Exactly solvable pieces for the SU(3) Heisenberg model on the frustrated bilayer square lattice, J = (1, 1, 1)

SU(3) spins, each with three colours, sit on the infinite frustrated bilayer square lattice. Its 2D cell has two sites (A1, A2), and A1(1,0) is A1 shifted by (1,0) cells. Each cell's nine bonds form three symmetry classes:
class 1, J₁ = 1: A1–A1(1,0), A1–A1(0,1), A2–A2(1,0), A2–A2(0,1) (in a layer, making separate nets)
class 2, J₂ = 1: A1–A2 (rungs, making dimers)
class 3, J₃ = 1: A1–A2(1,0), A1–A2(−1,0), A1–A2(0,1), A1–A2(0,−1) (diagonals between the layers, making separate nets)
H = Σ J Pᵢⱼ counts each bond once, and Pᵢⱼ swaps two sites' colours. Bound the ground-state energy per site, e.

Decimal bounds are rounded outwards (lower ones down, upper ones up). Gaps and percentages come from the printed numbers.

Let pₖ be the mean of ⟨P⟩ over class k. The classes have 2, 1/2 and 2 bonds per site, so e = 2p₁ + (1/2)p₂ + 2p₃. An operator inequality on a small piece, averaged over its symmetry copies, constrains p₁, p₂ and p₃ in any state. Minimizing e under such constraints gives a lower bound. A piece's sites are numbered as listed. The sum C of all swaps within a set equals Σ (column − row) over the boxes of its Young diagram, which has at most three rows, and subsets' diagrams combine by the Littlewood–Richardson rule. Diagrams are given by row lengths, in the order of the C terms.

Single bonds allow −1 ≤ p₁, p₂, p₃ ≤ 1, so e ≥ −9/2, with the optimum p = (−1, −1, −1).

Stars.
(a) On the nine-arm star {A1, A2, A1(1,0), A1(−1,0), A1(0,1), A1(0,−1), A2(1,0), A2(−1,0), A2(0,1), A2(0,−1)}, P₁₂+P₁₃+P₁₄+P₁₅+P₁₆+P₁₇+P₁₈+P₁₉+P₁,₁₀ = C(1…10) − C(2…10) has minimum −2, at [5,4,1] [5,4] (C = 10, 12), [6,3,1] [6,3] (C = 13, 15), [7,2,1] [7,2] (C = 18, 20) and others, and next −1. Its bonds 1–3, 1–4, 1–5, 1–6 (class 1), 1–2 (class 2) and 1–7, 1–8, 1–9, 1–10 (class 3) give 4p₁ + p₂ + 4p₃ ≥ −2, which the last optimum's −9 violates.
By (a), e = (1/2)(4p₁ + p₂ + 4p₃) ≥ −1, now at p = (0, 0, −1/2).

Simplices.
(b) On the tetrahedron {A1, A2, A1(1,0), A2(1,0)}, P₁₂+P₁₃+P₁₄+P₂₃+P₂₄+P₃₄ = C(1…4) has minimum −2, at [2,1,1], and next 0, at [2,2]. Its bonds 1–3, 2–4 (class 1), 1–2, 3–4 (class 2) and 1–4, 2–3 (class 3) give 2p₁ + 2p₂ + 2p₃ ≥ −2, which the last optimum's −1 satisfies.
They gain nothing, as p = (0, 0, −1/2) still satisfies the one inequality kept for these pieces.

Complete multipartite pieces.
(c) On the square {A1, A1(1,0), A2, A2(1,0)} (opposite corners first), P₁₃+P₁₄+P₂₃+P₂₄ = C(1…4) − C(3,4) − C(1,2) has minimum −2, at [2,1,1] [2] [1,1] (C = −2, 1, −1) and [2,2] [2] [2] (C = 0, 1, 1), up to swapping like groups of sites, and next 0, for example at [2,1,1] [1,1] [1,1] (C = −2, −1, −1). Its bonds 1–3, 2–4 (class 2) and 1–4, 2–3 (class 3) give 2p₂ + 2p₃ ≥ −2, which the last optimum's −1 satisfies.
They gain nothing, as p = (0, 0, −1/2) still satisfies all 10 inequalities kept for these pieces. The others aren't listed here.

Pieces with weighted inner bonds gain nothing, as p = (0, 0, −1/2) still satisfies all 87 inequalities kept for these pieces, which aren't listed here.

Trial states give upper bounds.
A group of n sites, antisymmetrized in n colours, has P = −1 inside. Between groups of n and m sites with s colours in common, ⟨P⟩ = s/(nm).
Colour {A1, A2} with 1,2 and {A1(0,1), A2(0,1)} with 1,3, and repeat by (1,1) and (1,−1). Then p₁ = 1/4, p₂ = −1 and p₃ = 1/4, so e ≤ 1/2 = 0.5.
Colour {A1, A2, A1(0,−1)} with 1,2,3 and {A1(0,1), A2(0,1), A2(0,2)} with 1,2,3, and repeat by (1,1) and (1,−2). Then p₁ = (2 × (−1) + 10 × 1/3)/12 = 1/9, p₂ = (2 × (−1) + 1/3)/3 = −5/9 and p₃ = (2 × (−1) + 10 × 1/3)/12 = 1/9, so e ≤ 1/6 < 0.1667.
Random colours have e = 3/2, and the second state gains 4/3 on that.

Each row keeps the pieces above it, except in the last column. Gaps run from the exact fractions above to the 1/6 of the second state, relative to that gain.
pieces added | inequalities kept for these pieces (the strongest for each left side) | e ≥ | gap | e ≥ from these and single bonds
single bonds | 6 | −4.5000 | 350% | −4.5000
stars | 19 | −1.0000 | 88% | −1.0000
simplices | 1 | −1.0000 | 88% | −3.5000
complete multipartite pieces | 10 | −1.0000 | 88% | −1.3750
pieces with weighted inner bonds | 87 | −1.0000 | 88% | −1.1000
The last column also rests on:
  2p₁ + 2p₂ ≥ −2, from equal weights on the square {A1, A2(1,0), A2, A1(1,0)} (opposite corners first)
  8p₁ + 8p₃ ≥ −4, from equal weights on the complete bipartite graph of 4 + 4 sites {A1, A2, A1(1,1), A2(1,1), A1(1,0), A1(0,1), A2(1,0), A2(0,1)}
  12p₁ + p₂ + 12p₃ ≥ −7, from weights 2 (1–4, 1–5, 1–6, 1–7, 2–4, 2–5, 2–6, 2–7, 3–4, 3–5, 3–6, 3–7) and 1 (2–3) on the 7-site piece {A1(1,1), A1, A2, A1(1,0), A1(0,1), A2(1,0), A2(0,1)}
  8p₁ + 4p₂ + 8p₃ ≥ −4, from weights 1 (1–2, 1–5, 1–6, 1–7, 1–8, 2–5, 2–6, 2–7, 2–8, 3–4, 3–5, 3–6, 3–7, 3–8, 4–5, 4–6, 4–7, 4–8, 5–6, 7–8) on the 8-site piece {A1, A2, A1(1,1), A2(1,1), A1(1,0), A2(1,0), A1(0,1), A2(0,1)}
  for simplices, e = (3/2)p₁ + (3/2)p₃ + (1/4)(2p₁ + 2p₂ + 2p₃) ≥ −3/2 − 3/2 − 1/2 = −7/2
  for complete multipartite pieces, e = (1/8)(2p₂ + 2p₃) + (1/8)(2p₁ + 2p₂) + (7/32)(8p₁ + 8p₃) ≥ −1/4 − 1/4 − 7/8 = −11/8
  for pieces with weighted inner bonds, e = (1/10)(12p₁ + p₂ + 12p₃) + (1/10)(8p₁ + 4p₂ + 8p₃) ≥ −7/10 − 2/5 = −11/10
Of the inequalities kept in all rows together, 110 aren't printed above, as no bound in the table needs them.

So −1.0000 ≤ e ≤ 0.1667.

With unweighted pieces alone, the bound depends on the number of colours as follows:
colours | inequalities that decide | e ≥
2 | 4p₁ + 4p₃ ≥ −1 (eight-arm star); p₁ + p₂ + p₃ ≥ 0 (triangle) | −3/8
3 | 4p₁ + p₂ + 4p₃ ≥ −2 (nine-arm star) | −1
4 | 4p₁ + p₂ + 4p₃ ≥ −3 (nine-arm star) | −3/2
5 | 4p₁ + p₂ + 4p₃ ≥ −4 (nine-arm star) | −2
6 | 4p₁ + p₂ + 4p₃ ≥ −5 (nine-arm star) | −5/2
8 | 4p₁ + p₂ + 4p₃ ≥ −7 (nine-arm star) | −7/2